Two qubits with YY coupling, and one mode with transverse coupling

With Pauli matrices X, Y, Z and an untruncated oscillator a, in units of a's quantum,
H = 0.25(Z₁ + Z₂) + Y₁Y₂ + a†a + (X₁ + X₂)(a + a†).
Bound the ground energy E from below, by sums of squares and by constraints on the ground state's moments.

Bounds are rounded outwards (lower ones down, upper ones up). Gaps and percentages come from the printed numbers, unless stated otherwise.

H is real and commutes with Z₁Z₂(−1)^(a†a) and the relabelling (2 → 1, 1 → 2). A Ritz state with up to 20 quanta gives E ≤ −4.084206, which is S ≈ 2.97 below the uncoupled level at −1.118. Dropping the square A†A with A = X₁ + X₂ + a leaves −2 + 0.25(Z₁ + Z₂) − 2X₁X₂ + Y₁Y₂, so E ≥ −5.0414, a gap of 0.32 S.

Any other squares A†A may be dropped too, if what remains acts on the qubits alone. Letting A combine a, a† and qubit operators of the same symmetry gives −4.2811, closing 79% of that gap. Further terms in A, the best pair first, with the runners-up in brackets:
Z₁Z₂a and Z₁Z₂a†: −4.1437, 94% closed (in their place, the pair with Y₁Y₂a would reach about −4.1441 and that with X₁X₂a −4.2767).

Rounded, such a certificate is H = R + Σ Qᵢⱼvᵢ†vⱼ, with Q positive semidefinite and given by its lower triangle:
v = (X₁ + X₂, i(Y₁ + Y₂), X₁Z₂ + Z₁X₂, i(Y₁Z₂ + Z₁Y₂), a, a†, Z₁Z₂a, Z₁Z₂a†),
Q = [0.512; −0.047, 0.317; 0.015, −0.315, 0.317; 0.13, 0.015, −0.047, 0.512; 0.465, −0.014, −0.01, 0.033, 0.472; 0.035, −0.014, 0.01, 0.033, 0, 0.028; 0.033, −0.01, −0.014, 0.465, −0.026, 0, 0.472; 0.033, 0.01, −0.014, 0.035, 0, 0.026, 0, 0.028].
Expanding reproduces H's terms with oscillators, here up to adjoints and relabelling:
X₁a: 0.465 + 0.035 + 0.465 + 0.035 = 1
a†a: 0.472 + 0.028 + 0.472 + 0.028 = 1
iY₁a: 0.014 − 0.014 + 0.014 − 0.014 = 0
X₁Z₂a: −0.01 + 0.01 − 0.01 + 0.01 = 0
iY₁Z₂a: −0.033 + 0.033 − 0.033 + 0.033 = 0
Z₁Z₂a†a: −2·0.026 + 2·0.026 = 0
What remains is R = −3.372 + 0.002(Z₁ + Z₂) − 0.788(X₁X₂ + Y₁Y₂) − 0.792Z₁Z₂, whose lowest eigenvalue gives E ≥ −4.168. This short version closes 91% of the first gap.

Allowing every A that is linear in the oscillator is the same as minimizing ⟨H⟩ over moments of degree 2 with all ⟨A†A⟩ ≥ 0, and gives −4.1419. An eigenstate also has ⟨[H, O]⟩ = 0, which that optimum violates. Of the most violated cases, these four gain most, with shares from unrounded bounds:
[H, X₁a] = −1 − X₁X₂ − X₁a + 0.5iY₁a − 2iZ₁Y₂a has the mean 0.19. Imposed alone, it closes 60% of what is left.
[H, X₁Z₂a] = −Z₂ − iX₁Y₂ − X₁Z₂a + 0.5iY₁Z₂a − 2i(X₁Y₂a² + X₁Y₂a†a) has the mean −0.11. Imposed alone, it closes 20% of what is left.
[H, iY₁a] = −Z₁ − iY₁X₂ + 0.5X₁a − iY₁a − 2(Z₁a² + Z₁a†a) has the mean 0.11. Imposed alone, it closes under 1% of what is left.
[H, iY₁Z₂a] = Y₁Y₂ − Z₁Z₂ − 2X₂a + 0.5X₁Z₂a − iY₁Z₂a + 2(Y₁Y₂a² + Y₁Y₂a†a − Z₁Z₂a² − Z₁Z₂a†a) has the mean −0.19. Imposed alone, it closes under 1% of what is left.
A ground state has ⟨O†[H, O]⟩ ≥ 0 as well, since O cannot lower its energy. One case limits the fourth moment:
O = a²: ⟨2(X₁a†²a + X₂a†²a) + 2a†²a²⟩ ≤ 0.

In the table O runs over the products whose commutator fits the degree, and ⟨Oᵢ†[H, Oⱼ]⟩ is a positive matrix.
constraints | moments | lower bound | gap/S | time
degree 2: squares | 19 | −4.1419 | 0.019 | 10 ms
and [H, O] | 19 | −4.0904 | 0.0021 | 10 ms
and O†[H, O] | 19 | −4.0881 | 0.0013 | 40 ms
degree 4: squares alone | 44 | −4.1419 | 0.019 | 40 ms
and O†[H, O] for O = a² | 44 | −4.0943 | 0.0034 | 20 ms
and [H, O] | 44 | −4.0861 | 6.4e-4 | 20 ms
and O†[H, O] | 44 | −4.084281* | 2.5e-5 | 70 ms
*Proved, but the solver was too inaccurate to tell whether these constraints give more.
Squares of degree 4 alone gain nothing, as their quartic terms cannot cancel. The solver's residuals are bounded with the ground state's ‖aᵏψ‖ ≤ 2ᵏ, which follows from taking those powers for O. Maximizing ⟨H⟩ under the last row's constraints gives E ≤ −4.08354 with no trial state.

With ⟨H⟩ held below the Ritz bound, the sixth row encloses these moments of the equal mixture of ground states:
moment | first row's optimum (uncertified) | proved
⟨Z₁⟩ | −0.070 | [−0.070, −0.066]
⟨Y₁Y₂⟩ | −0.187 | [−0.143, −0.134]
⟨X₁a⟩ | −1.929 | [−1.96, −1.93]
⟨a²⟩ | 3.858 | [3.86, 3.91]
⟨a†a⟩ | 3.795 | [3.81, 3.90]